Handy–Bessis bounds for the potential 0.25x⁴ + 0.25x³ + 0.5x² on x > 0

A particle is held in x > 0 by a hard wall, where ψ = 0. It has H = p² + V, with V = 0.25x⁴ + 0.25x³ + 0.5x² and ħ = 2m = 1. Bound the lowest level, E₀.

Bounds, including derived ones, are rounded outwards (lower ones down, upper ones up). Widths come from the printed numbers.

The lowest state has no node, so μₜ = ∫xᵗψ dx are the moments of a positive measure. For a test function h, (H − E)h = R with
  R = −h″ + (0.25x⁴ + 0.25x³ + 0.5x² − E)h.
At E = E₀, ∫Rψ dx = −σh(0), where σ = |ψ′| at x = 0. Taking h = xᵗ gives
  0.25μₜ₊₄ + 0.25μₜ₊₃ + 0.5μₜ₊₂ − Eμₜ − t(t − 1)μₜ₋₂ + σδₜ₀ = 0
With μ₀ = 1, in terms of E, μ₁, μ₂, μ₃ and μ₄,
  σ = E − 0.5μ₂ − 0.25μ₃ − 0.25μ₄
  μ₅ = 4Eμ₁ − 2μ₃ − μ₄
  μ₆ = 8 − 4Eμ₁ + 4Eμ₂ + 2μ₃ − μ₄
  μ₇ = −8 + 24μ₁ − 4Eμ₁ − 4Eμ₂ + 2μ₃ + 4Eμ₃ + 3μ₄

Their Hankel matrix must be positive, also when weighted by x. For instance,
  μ₃μ₅ − μ₄² = 4Eμ₁μ₃ − 2μ₃² − μ₃μ₄ − μ₄² ≥ 0
  μ₄μ₆ − μ₅² = 8μ₄ − 16E²μ₁² + 16Eμ₁μ₃ + 4Eμ₁μ₄ + 4Eμ₂μ₄ − 4μ₃² − 2μ₃μ₄ − 2μ₄² ≥ 0
Where that fails, some h has R > 0 and is not negative at a wall, which the integral above forbids at E₀. At E = 2.6,
  h = x⁴ − 16x² + 26x + 0.4
  h″ = 12x² − 32
  R = 0.25x⁸ + 0.25x⁷ − 3.5x⁶ + 2.5x⁵ − 4x⁴ + 13.1x³ + 29.8x² − 67.6x + 30.96
R is positive for x > 0, with minimum 0.92 at x ≈ 0.848. As h > 0 too, the local energy E + R/h exceeds E, and E₀ > 2.6 (Barta).
At E = 3.7,
  h = x⁶ + 100x⁵ − 700x⁴ + 1450x³ − 450x² − 972x + 2
  h″ = 30x⁴ + 2000x³ − 8400x² + 8700x − 900
  R = 0.25x¹⁰ + 25.25x⁹ − 149.5x⁸ + 237.5x⁷ − 103.7x⁶ − 0.5x⁵ + 2092.5x⁴ − 7850.5x³ + 10066x² − 5103.6x + 892.6
R is positive for x > 0, with minimum 4.2 at x ≈ 0.464. Here h(0) = 2, and h changes sign at x ≈ 0.00206 and 2.22. Kept only where h < 0, so that hR < 0, the test function is a trial state of energy below E, so E₀ < 3.7.
The table has the best bounds found as more moments are used, each with an exactly checked h. Diagonalization guides the search for E. The interval's width is relative to the first excitation energy, E₁ − E₀ ≈ 6.08.

moments up to | matrix size | E₀ | width | seconds
x⁴ | 3 | ≥ −0.1 | — | 0.03
x⁶ | 4 | ≥ −0.1 | — | 0.06
x⁸ | 5 | ≥ 2.8 | — | 0.04
x¹⁰ | 6 | [3.12, 3.65] | 0.087 | 0.05
x¹² | 7 | [3.403, 3.49] | 0.014 | 0.06
x¹⁴ | 8 | [3.431, 3.447] | 0.0026 | 0.08
x¹⁶ | 9 | [3.4364, 3.4391] | 4.4×10⁻⁴ | 0.09
x²⁰ | 11 | [3.43808, 3.438176] | 1.6×10⁻⁵ | 0.1
x²⁴ | 13 | [3.4381589, 3.43816142] | 4.1×10⁻⁷ | 0.2
x²⁸ | 15 | [3.43816100, 3.43816107] | 1.2×10⁻⁸ | 0.2

With moments up to x¹⁰: without the matrix weighted by x, only E₀ ≥ 0.7 is found. Any positive factor may multiply both the measure and the test function, which changes the recursion. With moments up to x¹⁰, and factors scaled to the diagonalized state's size:

factor | E₀ | width
exp(−0.6x) | [3.09, 3.53] | 0.072
exp(−1.6x) | [3.35, 3.85] | 0.082
exp(−4x) | [3.21, 3.84] | 0.10
exp(−0.3x²) | [3.37, 3.476] | 0.017
exp(−0.7x²) | [3.419, 3.450] | 0.0051
exp(−2x²) | [−99.0, 4.5] | 17

With the factor exp(−0.7x²),
  R = −h″ + 2.8xh′ + (0.25x⁴ + 0.25x³ − 1.46x² + 1.4 − E)h
  0.25μₜ₊₄ + 0.25μₜ₊₃ − 1.46μₜ₊₂ + [1.4(2t + 1) − E]μₜ − t(t − 1)μₜ₋₂ + σδₜ₀ = 0
At E = 3.41,
  h = x⁶ − 5.7x⁵ + 5x⁴ + 6x³ − x² + 61x + 0.03
  h′ = 6x⁵ − 28.5x⁴ + 20x³ + 18x² − 2x + 61
  h″ = 30x⁴ − 114x³ + 60x² + 36x − 2
  R = 0.25x¹⁰ − 1.175x⁹ − 1.635x⁸ + 11.072x⁷ + 8.74x⁶ − 62.103x⁵ + 32.6675x⁴ + 63.2875x³ − 63.6338x² + 12.19x + 1.9397
R is positive for x > 0, with minimum 0.094 at x ≈ 0.618. Also h > 0, so E₀ > 3.41.
At E = 3.56,
  h = x⁴ − 2x³ − 0.2x² − 9x + 0.02
  h′ = 4x³ − 6x² − 0.4x − 9
  h″ = 12x² − 12x − 0.4
  R = 0.25x⁸ − 0.25x⁷ − 2.01x⁶ + 0.62x⁵ + 7.087x⁴ + 0.665x³ − 12.7172x² + 6.24x + 0.3568
R is positive for x > 0, with minimum 0.083 at x ≈ 0.867. Here h(0) = 0.02, and h changes sign at x ≈ 0.00222 and 3.04, so E₀ < 3.56.

moments up to | E₀ with this factor | width | seconds
x⁴ | ≥ 0.1 | — | 0.02
x⁶ | ≥ 1.3 | — | 0.1
x⁸ | [3.19, 3.53] | 0.056 | 0.03
x¹⁰ | [3.419, 3.450] | 0.0051 | 0.04
x¹² | [3.4374, 3.4413] | 6.4×10⁻⁴ | 0.05
x¹⁴ | [3.43782, 3.438195] | 6.2×10⁻⁵ | 0.06
x¹⁶ | [3.438154, 3.438194] | 6.6×10⁻⁶ | 0.07
x²⁰ | [3.43816078, 3.43816117] | 6.4×10⁻⁸ | 0.1

Together, these bounds put E₀ in [3.43816100, 3.43816107].

Let E* be the lowest level for V = 0.25x⁴ + 0.125x³ + 0.5x². With test functions exp(−0.7x²) h,
  R = −h″ + 2.8xh′ + (0.25x⁴ + 0.125x³ − 1.46x² + 1.4 − E)h
  0.25μₜ₊₄ + 0.125μₜ₊₃ − 1.46μₜ₊₂ + [1.4(2t + 1) − E]μₜ − t(t − 1)μₜ₋₂ + σδₜ₀ = 0
  σ = −1.4 + E + 1.46μ₂ − 0.125μ₃ − 0.25μ₄
  μ₅ = −16.8μ₁ + 4Eμ₁ + 5.84μ₃ − 0.5μ₄
  μ₆ = 8 + 8.4μ₁ − 2Eμ₁ − 28μ₂ + 4Eμ₂ − 2.92μ₃ + 6.09μ₄
At E = 3,
  h = x⁴ + 1000x³ − 100x² + 5400x + 20
  h′ = 4x³ + 3000x² − 200x + 5400
  h″ = 12x² + 6000x − 200
  R = 0.25x⁸ + 250.125x⁷ + 98.54x⁶ − 122.5x⁵ + 835.6x⁴ − 1081.5x³ − 441.2x² + 480x + 168
R is positive for x > 0, with minimum 92 at x ≈ 0.842. Also h > 0, so E* > 3.
At E = 3.4,
  h = x⁴ − 2.4x³ − 0.2x² − 8.7x + 0.01
  h′ = 4x³ − 7.2x² − 0.4x − 8.7
  h″ = 12x² − 14.4x − 0.4
  R = 0.25x⁸ − 0.475x⁷ − 1.81x⁶ + 1.304x⁵ + 8.407x⁴ − 2.65675x³ − 12.7346x² + 7.44x + 0.38
R is positive for x > 0, with minimum 0.025 at x ≈ 0.917. Here h(0) = 0.01, and h changes sign at x ≈ 0.00115 and 3.27, so E* < 3.4.
Moments up to x²⁰ put E* in [3.25603161, 3.25603207], and E* − E₀ in [−0.18212946, −0.18212893].